Building a superpotential for a Jaffe halo, one function at a time

In the continuum in three dimensions, H = −½∇² + V(r) (ħ = 1, unit mass), with V(r) = −0.5 ln(1 + 1/r). Bound the lowest level E with ℓ = 2 and with ℓ = 4 by factorizing H. Errors are relative to the binding energy.

Bounds are rounded outwards (lower ones down, upper ones up). Errors come from the printed numbers, unless stated otherwise.

For ℓ = 2 and any φ(r), let A = d/dr − 3/r + φ. On reduced radial functions H = ½A†A + L, where L = V + ½(φ′ + 6φ/r − φ²), so E ≥ inf L (Barta), as A†A ≥ 0. If the solution of Au = 0 has a finite norm and energy, it gives the upper bound ⟨L⟩. Maximizing inf L is a convex problem. Of 27 candidate terms, each step adds the one that does best and can be rounded and proved in interval arithmetic, with near ties going to the shorter formula. A few of the others, picked by rank, are compared with it, using unrounded and uncertified optima. The tables give each step's bounds, L at a few radii, and the time to round and prove the lower bound. Errors are measured from the middle of the node count's interval.

1. Alone, a constant leaves an error of 0.98%. Using 1/(100 + r) instead would make it 6.6 times as large, and using e^(−0.01r) instead would make it 7.6 times as large. With φ = 0.158, L = 0.474/r − 0.012482 − 0.5 ln(1/r + 1) ≥ −0.01319, tightest at r ≈ 18. Here u = r³ exp(−0.158r).
2. Adding e^(−0.1r) removes 89% of the error. That gain would be 99.7% as large with r/√(100 + r²), 88% with 1/(5 + r) and under 1% with 1/r. With φ = 0.1593 − 0.0147e^(−0.1r), L = 0.4779/r − 0.012688245 − 0.0441e^(−0.1r)/r + 0.00307671e^(−0.1r) − 0.000108045e^(−0.2r) − 0.5 ln(1/r + 1) ≥ −0.013076, tightest at r ≈ 13 and 26. Here u = r³ exp(−0.1593r − 0.147e^(−0.1r)).
3. Adding r/√(25 + r²) removes 45% of the error. That gain would be 87% as large with r e^(−0.04r²), 23% with r e^(−0.2r) and under 1% with 1/r. With φ = 0.14 − 0.011e^(−0.1r) + 0.01918r/√(25 + r²), L = 0.42/r − 0.0098 − 0.033e^(−0.1r)/r + 0.00209e^(−0.1r) − 0.0000605e^(−0.2r) − 0.5 ln(1/r + 1) + 0.06713/√(25 + r²) − 0.0026852r/√(25 + r²) + 0.00021098r e^(−0.1r)/√(25 + r²) − 0.0001839362r²/(25 + r²) − 0.00959r²/(25 + r²)^(3/2) ≥ −0.0130699, tightest at r ≈ 9.7 and 23.
4. Adding r/(10000 + r²) removes 94% of the error. That gain would be 99% as large with r e^(−0.0001r²). With φ = 0.1297 − 0.00651e^(−0.1r) + 0.028141r/√(25 + r²) + 0.533r/(10000 + r²), φ′ = 0.000651e^(−0.1r) + 0.703525/(25 + r²)^(3/2) − 0.533(100 + r)(r − 100)/(10000 + r²)² and L ≥ −0.01306285, tightest at r ≈ 15 and 28.

A validated node count gives −0.0130624091 < E < −0.0130624090.
step | lower | error | upper | error | L(7) | L(14) | L(21) | L(31) | L(50) | time
1 | −0.01319 | 0.98% | −0.0130599 | 0.019% | −0.01153 | −0.01312 | −0.01317 | −0.01307 | −0.01290 | 8 ms
2 | −0.013076 | 0.10% | −0.01306227 | 0.0011% | −0.012810 | −0.013074 | −0.013073 | −0.013072 | −0.013017 | 30 ms
3 | −0.0130699 | 0.057% | −0.013062384 | 0.00019% | −0.0130399 | −0.0130654 | −0.0130692 | −0.0130605 | −0.0129973 | 50 ms
4 | −0.01306285 | 0.0034% | −0.0130624077 | 0.000010% | −0.01306257 | −0.01306279 | −0.01306276 | −0.01306281 | −0.01306253 | 0.1 s

Refitting without one term multiplies the final unrounded error by 970 (a constant), 47 (e^(−0.1r)), 31 (r/√(25 + r²)) and 18 (r/(10000 + r²)). At step 4 the dual optimum (uncertified), the lowest-energy distribution that these terms can't rule out, puts probabilities 0.026, 0.462, 0.494 and 0.018 at r ≈ 6.59, 15.0, 28.8 and 47.7. Its ⟨r⟩ ≈ 22.2 and ⟨V⟩ ≈ −0.0254 compare with the true 22.2 and −0.0254.

For ℓ = 4, L = V + ½(φ′ + 10φ/r − φ²).

1. Alone, a constant leaves an error of 0.22%. Using 1/(200 + r) instead would make it 20 times as large, and using e^(−0.005r) instead would make it 25 times as large. With φ = 0.098, L = 0.49/r − 0.004802 − 0.5 ln(1/r + 1) ≥ −0.004904, tightest at r ≈ 49. Here u = r⁵ exp(−0.098r).
2. Adding r/(100 + r²) removes 92% of the error. That gain would be 96% as large with r/√(2500 + r²). With φ = 0.098933 − 0.055r/(100 + r²), L = 0.494665/r − 0.0048938692445 − 0.5 ln(1/r + 1) − 0.3025/(100 + r²) + 0.005441315r/(100 + r²) + 0.0534875r²/(100 + r²)² ≥ −0.00489392, tightest at r ≈ 43 and ∞. Here u = r⁵ (100 + r²)^(0.0275) exp(−0.098933r).
3. Adding r/√(100 + r²) removes 86% of the error. That gain would be 96% as large with e^(−0.1r). With φ = 0.0935 − 0.0476r/(100 + r²) + 0.005377r/√(100 + r²), L = 0.4675/r − 0.004371125 − 0.5 ln(1/r + 1) + 0.0295735/√(100 + r²) − 0.0005027495r/√(100 + r²) − 0.2618/(100 + r²) + 0.0044506r/(100 + r²) − 0.0000144560645r²/(100 + r²) − 0.0024325548r²/(100 + r²)^(3/2) + 0.04646712r²/(100 + r²)² ≥ −0.00489318, tightest at r ≈ 31 and 63.

A validated node count gives −0.00489306247 < E < −0.00489306246.
step | lower | error | upper | error | L(20) | L(39) | L(54) | L(73) | L(100) | time
1 | −0.004904 | 0.22% | −0.004892996 | 0.0014% | −0.004697 | −0.004897 | −0.004902 | −0.004892 | −0.004877 | 9 ms
2 | −0.00489392 | 0.018% | −0.0048930606 | 0.000038% | −0.0048575 | −0.00489379 | −0.00489370 | −0.00489335 | −0.00489322 | 40 ms
3 | −0.00489318 | 0.0024% | −0.004893062370 | 1.9×10⁻⁶% | −0.00488814 | −0.00489310 | −0.00489315 | −0.00489314 | −0.00489286 | 70 ms

At step 3 the dual optimum (uncertified), the lowest-energy distribution that these terms can't rule out, puts probabilities 0.21 and 0.79 at r ≈ 31.2 and 61.6. Its ⟨r⟩ ≈ 55.2 and ⟨V⟩ ≈ −0.00967 compare with the true 56.1 and −0.00968.

These factorizations alone put the excitation energy between 0.00816922 and 0.00816979.